Weighted clusters for the spin-1/2 XXZ model on a bond-depleted face-centred cubic lattice, J = (1, 0.5), Δ = −0.5

Spins 1/2 sit on an infinite face-centred cubic lattice with 1/6 of its bonds removed. Its 3D cell has two sites (A, B), and B(−1,0,0) is B shifted by (−1,0,0) cells. Each cell's ten bonds form two symmetry classes:
class 1, J₁ = 1: A–B, A–B(−1,0,0), A–B(0,1,0), A–B(0,0,1), A–B(−1,1,0), A–B(−1,0,1), A–B(0,1,1), A–B(−1,1,1) (making a connected net)
class 2, J₂ = 0.5: A–A(1,0,0), A–A(0,1,0) (making sheets)
H = Σ J (SˣᵢSˣⱼ + SʸᵢSʸⱼ + Δ SᶻᵢSᶻⱼ) counts each bond once, with Δ = −0.5 and ħ = 1. Bound the ground-state energy per site, e.

Bounds are rounded outwards (lower ones down, upper ones up), and a tiny safety margin can shift even round values. Gaps and percentages come from the printed numbers.

Let t₁, t₂ be the means of ⟨SˣSˣ + SʸSʸ⟩ over each class and z₁, z₂ those of ⟨SᶻSᶻ⟩ over each class. Then e = 4t₁ + 0.5 t₂ − 2z₁ − 0.25 z₂. One bond splits by its total Sᶻ, with levels −0.375, 0.625, −0.125 in class 1; −0.1875, 0.3125, −0.0625 in class 2. Term by term, e ≥ −4 × 0.375 − 0.1875 = −1.6875.

Any state bounds e from above. These repeat a unit along the given cell vectors, perhaps with commuting or disjoint gates on top, so that interval arithmetic can evaluate them on the infinite lattice.
optimized unit | repeated by | e ≤
two unentangled spins | (1,0,0) (0,1,0) (0,0,1) | −0.875 + 10⁻⁶
two spins with 10 commuting gates exp(−iθSᶻSᶻ), one a bond, in local axes | (1,0,0) (0,1,0) (0,0,1) | −0.8877
one 16-site cluster | (2,0,−1) (1,1,1) (0,2,−1) | −0.8819
one 14-site cluster joined by three 4-site and one 2-site gate | (2,1,0) (1,−1,−1) (0,2,−1) | −0.8850

For Anderson's cluster bound, spread one cell's total couplings, 8 for t₁, 1 for t₂, −4 for z₁ and −0.5 for z₂, over the matching terms in a cluster, to make an operator W. Averaged over its symmetry copies, ⟨W⟩ = 2e in the ground state, so e ≥ λ/2 for its lowest eigenvalue λ. The weights can be tuned, and other terms added with weights that cancel over equivalent places, since neither changes that average. These are six of 50 clusters tried with tuned weights, each the best trade-off of bound and simplicity in its size range, except V, picked as a weaker contrast:
I, B with four of its eight neighbours: B, A(0,0,−1), A(1,0,−1), A(0,−1,−1), A(1,−1,−1)
II, B with five of its eight neighbours and one further site: B, A(0,0,−1), A(1,0,−1), A(0,−1,−1), A(1,−1,−1), B(0,0,−1), A
III, B with its eight neighbours: B, A, A(1,0,0), A(0,−1,0), A(0,0,−1), A(1,−1,0), A(1,0,−1), A(0,−1,−1), A(1,−1,−1)
IV, B with its eight neighbours and two further sites: B, A, A(1,0,0), A(0,−1,0), A(0,0,−1), A(1,−1,0), A(1,0,−1), A(0,−1,−1), A(1,−1,−1), B(0,0,1), B(0,0,−1)
V, a class-2 square with eight of its 26 neighbours: A, A(1,0,0), A(1,1,0), A(0,1,0), B, B(0,0,1), B(1,1,0), B(−1,1,0), B(0,2,0), B(1,1,1), B(−1,1,1), B(0,2,1)
VI, a class-1 square with ten of its 26 neighbours: A, B, A(1,−1,0), B(0,0,1), A(1,0,0), A(0,−1,0), A(0,0,−1), A(1,−1,−1), B(1,0,0), B(−1,0,0), B(0,1,0), B(0,−1,0), A(1,0,−1), A(0,−1,−1)

The table has certified lower bounds on e, with the number of free weights in brackets. The gap is from a row's best bound to the best trial state's energy, relative to that energy's magnitude, 0.8877.
cluster | sites | bonds by class | equal weights | tuned weights | added pair terms | added four-site terms | gap | seconds
I | 5 | 4+4 | −0.9522 | none free | none free | none free | 7.3% | <0.1
II | 7 | 9+4 | −0.9391 | −0.9348 (14) | −0.9348 (16) | −0.9348 (84) | 5.3% | 0.5
III | 9 | 8+8 | −0.9214 | none free | none free | none free | 3.8% | 0.4
IV | 11 | 16+8 | −0.9232 | −0.9174 (2) | none free | −0.9174 (11) | 3.3% | 2
V | 12 | 16+4 | −0.9490 | none free | none free | none free | 6.9% | 0.7
VI | 14 | 28+8 | −0.9232 | −0.9140 (10) | −0.9138 (14) | not run | 2.9% | 6
On VI, tuned weights close 26% of the gap from −0.9232 and added pair terms 0.56%. The 11 sites of IV beat the 12 of V by 0.0316.

Number the sites of IV from 1 to 11. Each row's terms share its weight evenly.
for | terms | equal weight | mean in a ground state of that W | tuned weight
t₁ | 1–2, 1–3, 1–4, 1–5, 1–6, 1–7, 1–8, 1–9 | 4 | −0.273 | 6.8
t₁ | 2–10, 3–10, 4–10, 5–11, 6–10, 7–11, 8–11, 9–11 | 4 | −0.287 | 1.2
t₂ | 2–3, 2–4, 3–6, 4–6, 5–7, 5–8, 7–9, 8–9 | 1 | 0.250 | 1
z₁ | 1–2, 1–3, 1–4, 1–5, 1–6, 1–7, 1–8, 1–9 | −2 | −0.027 | −3.2
z₁ | 2–10, 3–10, 4–10, 5–11, 6–10, 7–11, 8–11, 9–11 | −2 | −0.044 | −0.8
z₂ | 2–3, 2–4, 3–6, 4–6, 5–7, 5–8, 7–9, 8–9 | −0.5 | −0.004 | −0.5
Equal weights let t₁ be −0.287 on 2–10 but −0.273 on the equivalent 1–2. Tuning gives these two terms the weights 0.15 and 0.85, and both means become −0.274 in a mixture of the tuned W's lowest states. For total Sᶻ = 1/2, 3/2, 5/2, 7/2, 9/2, W's lowest levels are −1.8347, −1.8047, −1.7419, −1.6381, −1.4712, and no other sector goes below the least of them. With these rounded weights, interval Cholesky factorization proves W ≥ −1.8348, so e ≥ −0.9174.

The best lower bound is the table's entry for VI with added pair terms, whose certificate isn't printed. So −0.9138 ≤ e ≤ −0.8877, which is 0.0127 to 0.0388 below the unentangled state's −0.875.
uncertified mean | optimum of cluster VI | best trial state | difference × coefficient in e
t₁ | −0.2706 | −0.2555 | 0.0604
t₂ | 0.2409 | 0.2367 | −0.0021
z₁ | −0.0248 | −0.0093 | −0.0310
z₂ | 0.0050 | 0.0107 | −0.0014
The last column adds up to 0.0259, which differs from cluster VI's gap of 0.0261 owing to rounding.

Retuning cluster IV, without added terms, at other values of Δ gives these bounds, beside its uncertified means:
Δ | e ≥ | t₁ | t₂ | z₁ | z₂
−1.1 | −1.2376 | 0.00 | 0.00 | 0.25 | 0.25
−0.9 | −1.0126 | 0.00 | 0.00 | 0.25 | 0.25
−0.7 | −0.8966 | −0.27 | 0.24 | −0.03 | 0.01
−0.3 | −0.9401 | −0.27 | 0.25 | −0.03 | −0.002
−0.1 | −0.9645 | −0.28 | 0.25 | −0.03 | −0.005
0.3 | −1.0177 | −0.28 | 0.26 | −0.03 | −0.01
Used as a trial state at another Δ, the original ground state has energy e + (4z₁ + 0.5 z₂)(Δ + 0.5), which can't be below that row's bound. Since e ≤ −0.8877, Δ = 0.3 gives 4z₁ + 0.5 z₂ ≥ (−1.0177 + 0.8877)/0.8 ≥ −0.163 and Δ = −0.7 gives 4z₁ + 0.5 z₂ ≤ (−0.8966 + 0.8877)/(−0.2) ≤ 0.045.